A renormalized lower bound for the spin-½ Ising chain with a field along z and off-diagonal exchange

Each site n ∈ ℤ has a spin Sₙ of length ½ (ħ = 1), and

H = Σₙ [SˣₙSˣₙ₊₁ − 0.75 Sᶻₙ + 0.5 (SᶻₙSˣₙ₊₁ + SˣₙSᶻₙ₊₁)].

Bound the ground-state energy per site, e, by consistent marginals that a matrix-product tensor compresses.

Bounds are rounded outwards (lower ones down, upper ones up). Gaps come from the printed numbers.

Take the matrix-product state with A(↑) = [[9, 1], [−1, −3]] and A(↓) = [[−1, 4], [−4, 1]]. On the entries 11, 12, 22 of a symmetric M, its transfer map M → ΣAMAᵀ is [[82, 10, 17], [−5, −45, 1], [17, −2, 10]], with leading eigenvalue 85.48. Contracting with the left and right fixed points [[0.816, 0.030], [0.030, 0.184]] and [[0.816, −0.030], [−0.030, 0.184]] (shown rounded) gives ⟨SˣₙSˣₙ₊₁⟩ = −0.07985, ⟨Sᶻₙ⟩ = 0.39899 and ⟨SᶻₙSˣₙ₊₁ + SˣₙSᶻₙ₊₁⟩ = −0.16747, so e ≤ −0.4628. Bond dimension χ = 16 gives e ≤ −0.463630. The best product state found has −0.427200, which puts the correlation energy at about 0.036430. Gaps to −0.463630, in brackets below, are fractions of that.

Minimizing the energy over density matrices of a window whose left and right marginals agree gives e ≥ −0.516 on 2 sites (144%), −0.479 on 3 (42%), −0.4699 on 4 (17%), −0.4665 on 5 (7.9%), −0.4652 on 6 (4.3%) and −0.46436 on 7 (2.0%), the last in 2 s.

Beyond six sites, keep only ω = (1⊗W⊗1)ρ(1⊗W⊗1)ᵀ, of side 4χ², where W sends the inner spins to the product of their matrices: ↑↑ → [[80, 6], [−6, 8]], ↑↓ → [[−13, 37], [13, −7]], ↓↑ → [[−13, −13], [−37, −7]], ↓↓ → [[−15, 0], [0, −15]], and so on. If R and L multiply in one more spin's matrix on the right and on the left, the next length's ω′ ⪰ 0 has tr_right ω′ = (1⊗R)ω(1⊗R)ᵀ and tr_left ω′ = (L⊗1)ω(L⊗1)ᵀ. The true state meets all these conditions whatever the tensor, so each entry below is a lower bound on e. A column ends when it stalls, closes the gap or grows costly.

sites | side of ρ | the tensor above | a χ = 3 tensor with energy −0.463588 | a χ = 4 tensor with energy −0.463630
8 | 256 | −0.46408 (1.2%), 0.2 s | −0.46408 (1.2%), 0.8 s | −0.46408 (1.2%), 4 s
12 | 4096 | −0.463704 (0.20%), 0.2 s | −0.463682 (0.14%), 2 s | −0.463682 (0.14%), 16 s
16 | 65536 | −0.463672 (0.12%), 0.3 s | −0.463638 (0.022%), 3 s | −0.463638 (0.022%), 25 s
24 | 2²⁴ | −0.463670 (0.11%), 0.7 s | −0.463632 (0.0055%), 6 s | −0.463631 (0.0027%), 44 s
32 | 2³² | −0.463670 (0.11%), 1 s | not run | not run

Compression leaves a gap of 0.000001 at best in this table, 730 times smaller than the 0.000730 of seven full sites. A random χ = 2 tensor gives −0.463713 (0.23%) on 12 sites. Altogether −0.463631 ≤ e ≤ −0.463630. The lower bound comes from the table's entry for 24 sites and χ = 4, and the upper from the state with χ = 16, by separate certificates that are not printed.

uncertified mean | optimum on 24 sites, χ = 4 | a trial state of large χ
SˣₙSˣₙ₊₁ | −0.0720 | −0.0720
Sᶻₙ | 0.4101 | 0.4101
SᶻₙSˣₙ₊₁ + SˣₙSᶻₙ₊₁ | −0.1682 | −0.1682